The saturation field of a spin-(½, 1) Heisenberg strip with two sites, two triangles and four squares per cell

Each cell n ∈ ℤ has spins aₙ and bₙ of lengths ½ and 1 (ħ = 1), and

H = H₀ − h Sᶻ_total, with H₀ = Σₙ [2 aₙ·bₙ − 1.5 (aₙ·aₙ₊₁ + bₙ·bₙ₊₁) + aₙ·bₙ₊₁ + bₙ·aₙ₊₂].

Bracket h_sat, the least h at which the polarized state is a ground state.

Upper bounds are rounded up.

The polarized state has ⟨H₀⟩ = 2 × 1/2 − 1.5 × 1/4 − 1.5 × 1 + 2 × 1/2 = 0.125 per cell. A magnon (one spin lowered by a step) of momentum k costs an eigenvalue of h + T, where the Hermitian matrix T has

T_aa = −2.5 − 1.5 cos k, T_bb = 1 − 3 cos k, T_ab = √2 (1 + 0.5 e^(ik) + 0.5 e^(−2ik)).

With u = cos k, det(h + T) = h² − 4.5uh − 1.5h − 4u³ + 0.5u² + 7u − 3.5. This is h(h − 6) at k = 0 and h² + 3h − 6 at k = π. Over all k, the largest root in h occurs at k = 0. Below it a magnon lowers the energy, so h_sat ≥ h₁ = 6, where det(h + T) = −4(u − 1)(u² + 0.875u + 5.875).

For each spin let ν = s − Sᶻ and β = S⁺/√(2s). Then, summing the quadratic form over sites, H = const + β†(h + T)β + V, with

V = Σₙ [2 ν(aₙ)ν(bₙ) − 1.5 [ν(aₙ)ν(aₙ₊₁) + ν(bₙ)ν(bₙ₊₁)] + ν(aₙ)ν(bₙ₊₁) + ν(bₙ)ν(aₙ₊₂) + (h + 1) ν(bₙ)(ν(bₙ) − 1)/2].

At h = 6, with |A|² = A†A, β†(h + T)β = Σₙ [|a⁺ₙ + b⁺ₙ|² + (3/4) |a⁺ₙ − a⁺ₙ₊₁|² + (3/4) |b⁺ₙ − b⁺ₙ₊₁|² + (1/2) |a⁺ₙ + b⁺ₙ₊₁|² + (1/2) |b⁺ₙ + a⁺ₙ₊₂|²]. Magnons attract through ν(aₙ)ν(aₙ₊₁) and ν(bₙ)ν(bₙ₊₁), so h₁ might not suffice.

From above, H is the sum of the translates of

K = a₂·b₂ + a₃·b₃ − (3/2) a₂·a₃ − (3/4) (b₁·b₂ + b₂·b₃) + a₂·b₃ + b₁·a₃ − h[(1/2) (aᶻ₂ + aᶻ₃) + (1/3) (bᶻ₁ + bᶻ₂ + bᶻ₃)],

whose polarized state lies below all its states with 1, 2, 3 and 4 magnons beyond h ≈ 6.224, 5.308, 4.051 and 3.266 respectively (no larger number needs more than the highest of these), so h_sat ≤ 6.224. Adding to K the best terms that cancel between translates gives 6.00001.

So 6 ≤ h_sat ≤ 6.00001, which is within 0.00001 of h₁. The upper bound comes from K with the best terms added, by a separate certificate that is not printed.

With coupling g on aₙ·bₙ₊₁ + bₙ·aₙ₊₂, the cluster a₁…b₃ confirms each h₁ as h_sat to 0.00001:

g | h₁ | reached at
0.25 | 3.75 | k = 0
0.5 | 4.5 | k = 0
1.5 | 7.5 | k = 0
2 | 9 | k = 0
3 | 12 | k = 0